Frustrating spins 1 on a doubly bridged pair of triangles

All 6 sites have spin s = 1. H = Σ J Sᵢ·Sⱼ over 8 bonds:
J = 2 on 1–2, 1–3, 4–6, 5–6
J = −1 on 2–5, 3–4
J = x on 2–3, 4–5
As x rises from 0, bound the first point x* at which the ground state's total spin changes.

Bounds are rounded outwards (lower ones down, upper ones up), and the intercepts and slopes of the states' lines are rounded up. Percentages come from the printed bounds.

Write H = A + xB. For x ≤ 0, Lieb–Mattis applies to the sublattices {1,6} and {2,3,4,5}, of spins 2×1 = 2 and 4×1 = 4, so S = 2. Let E be the lowest energy with S = 2, and F that of the other 6 sectors. Certified diagonalization (<0.1 s) gives, at x = 0:
S | multiplets | energy ≥ | slope ⟨B⟩ ≤
0 | 15 | −10.285 | 1.119
1 | 36 | −11.197 | −0.003
2 | 40 | −13.402 | 2.000
3 | 29 | −9.769 | 2.000
4 | 15 | −5.597 | 2.000
5 | 5 | −0.001 | 2.001
The one sector left out has energy ≥ 5.999.

Split B into solvable pieces:
  S₂·S₃ ≥ −1×(1 + 1) = −2; likewise S₄·S₅
So B ≥ −2×2 = −4. By Weyl, F ≥ −11.197 − 4x while E's state at x = 0 gives E ≤ −13.401 + 2x, so x* ≥ 2.204/6 ≥ 0.367.

E and F are concave, so they lie above their chords and below their states' lines ⟨A⟩ + x⟨B⟩. The spin holds while one of E's lines is under F's chords, and has changed once one of F's lines is under E's chords. A coarse scan first finds the spin changed at x = 1.5, so start there.
x = 1.5: E ≥ −10.405 with line −13.395 + 1.995x, and F ≥ −11.739 (S = 0) with line −9.017 − 1.814x.
  −13.401 + 2x minus F's chord is −2.204 at 0 and 1.338 at 1.5, so x* ≥ 1.5×2.204/3.542 ≥ 0.93.
  S = 1's line from x = 0, −11.196 − 0.003x, minus E's chord is 2.206 at 0 and −0.7955 at 1.5, so x* ≤ 1.5×2.206/3.0015 ≤ 1.11.
x = 1: E ≥ −11.403 with line −13.4 + 1.998x, and F ≥ −11.203 (S = 1) with line −11.191 − 0.01x.
  [0, 1] is safe: at worst, at 1, −11.402 < −11.203.
  −13.4 + 1.998x minus F's chord is −0.199 at 1 and 1.336 at 1.5, so x* ≥ 1 + 0.5×0.199/1.535 ≥ 1.064.
  −11.191 − 0.01x minus E's chord is 0.202 at 1 and −0.801 at 1.5, so x* ≤ 1 + 0.5×0.202/1.003 ≤ 1.101.
x = 1.12: E ≥ −11.163 with line −13.399 + 1.998x, and F ≥ −11.204 (S = 1) with line −11.189 − 0.012x.
  −13.4 + 1.998x minus F's chord is −0.199 at 1 and 0.04176 at 1.12, so x* ≥ 1 + 0.12×0.199/0.24076 ≥ 1.0991.
  −11.189 − 0.012x minus E's chord is 0.202 at 1 and −0.03944 at 1.12, so x* ≤ 1 + 0.12×0.202/0.24144 ≤ 1.1004.

So 1.0991 ≤ x* ≤ 1.1004. The width is 0.12% of the lower end, and Weyl's bound reached 33% of that end. To first order in x, S = 1 would cross at (−11.197 + 13.402)/(2 + 0.003) ≈ 1.10. Classical spins start to cant near 1.00. Further diagonalization finds a ground state with S = 1 at x = 1.11; S = 0 at x = 1.5, 2, 3, 5 and 10.